An exciton in a dielectric quantum well

Both carriers lie in the midplane of a slab of width L = 4, with 7/3 times its surroundings' permittivity, so v = 1/r + 2Σ 0.4ⁿ/√(r² + 16n²) over n ≥ 1. In excitonic units the relative motion in the continuum plane has H = −½∇² + V, with V = −v. Enclose E, the third level with angular momentum m = 0.

Bounds are rounded outwards (lower ones down, upper ones up), and coefficients so as to lower each tangent and raise the parabola. Gaps and percentages come from the printed numbers.

Near 0, v ≈ 1/r + 0.2554, and far out v ≈ (7/3)/r − (1120/27)/r³. Since V ≥ −(7/3)/r, the Coulomb level with two nodes, n = 5/2, gives E ≥ −(7/3)²/(2·2.5²) = −98/225. V is convex in 1/r, so it lies above its tangent at r = 4.5, −0.0982 − 1.379/r. Hence E ≥ −0.0982 − 1.379²/(2·2.5²) ≥ −0.2504. V is concave in r², so it lies below the parabola −0.2432 + 0.0004471r² that touches at r = 13. Its frequency is ω = √0.0008942, so E ≤ −0.2432 + 5ω ≤ −0.0936.

Some values, each from the unrounded v:
r | r·v | V | tangent | parabola
0.2 | 1.05 | −5.26 | −6.99 | −0.243
0.7 | 1.18 | −1.68 | −2.07 | −0.243
2 | 1.47 | −0.733 | −0.788 | −0.241
4 | 1.77 | −0.442 | −0.443 | −0.236
5 | 1.87 | −0.373 | −0.374 | −0.232
7 | 2.00 | −0.286 | −0.295 | −0.221
10 | 2.12 | −0.212 | −0.236 | −0.198
20 | 2.25 | −0.113 | −0.167 | −0.0644
40 | 2.31 | −0.0577 | −0.133 | 0.472

Temple's E ≥ ⟨H⟩ − variance/(ρ − ⟨H⟩) needs a floor ρ under all but three levels of m = 0. The tangent at r = 7.4, with n = 7/2, gives −0.0477 − 1.669²/(2·3.5²) ≥ −0.1614. That is used as ρ.

Lehmann's and Ritz's bounds from (1 + (α − 2)r)exp(−αr), with a geometric sequence of α chosen afresh in each row. The moments (uncertified) are Ritz's, and the variance is that of the mixture with the highest Temple bound. Gaps are relative to the binding at the best upper bound.
functions | first α | ratio | ⟨r⟩ | ⟨v⟩ | variance | lower | upper | gap/binding | seconds, given the α
3 | 0.46 | 1.3 | 7.83 | 0.339 | 1.2e-4 | −0.2178 | −0.2154 | 0.011 | 0.06
4 | 0.5 | 1.3 | 7.39 | 0.365 | 1.8e-5 | −0.21675 | −0.21647 | 0.0013 | 0.03
5 | 0.5 | 1.2 | 7.25 | 0.368 | 7.5e-6 | −0.216692 | −0.216603 | 4.1e-4 | 0.03
7 | 0.3 | 1.3 | 7.24 | 0.368 | 1.4e-8 | −0.21662219 | −0.21662194 | 1.2e-6 | 0.04
10 | 0.4 | 1.2 | 7.24 | 0.368 | 3.2e-10 | −0.2166219957 | −0.2166219906 | 2.4e-8 | 0.05

So −0.2166219957 ≤ E ≤ −0.2166219906. Half of the variance comes from r < 7.0 with three functions, and from r < 16 with 10. Relative to the binding energy, the earlier lower bounds fall short of the best upper one by 101% (Coulomb) and 16% (tangent).

Some low levels:
m, level | tangent | parabola | lower | upper
0, 1 | −2.26 | −0.748 | −2.25307 | −2.25306
1, 1 | −0.4525 | −0.325 | −0.43828 | −0.43827
0, 2 | −0.4525 | −0.1986 | −0.42877 | −0.42876
2, 1 | −0.2504 | −0.1986 | −0.24000 | −0.23999
1, 2 | −0.2504 | −0.1328 | −0.22291 | −0.22290
0, 3 | −0.2504 | −0.0936 | −0.21663 | −0.21662
So 2p lies at least 0.0095 below 2s, with which 1/r makes it degenerate. The first two s levels' upper bounds give binding energies in the ratio 5.3, against 9 for 1/r.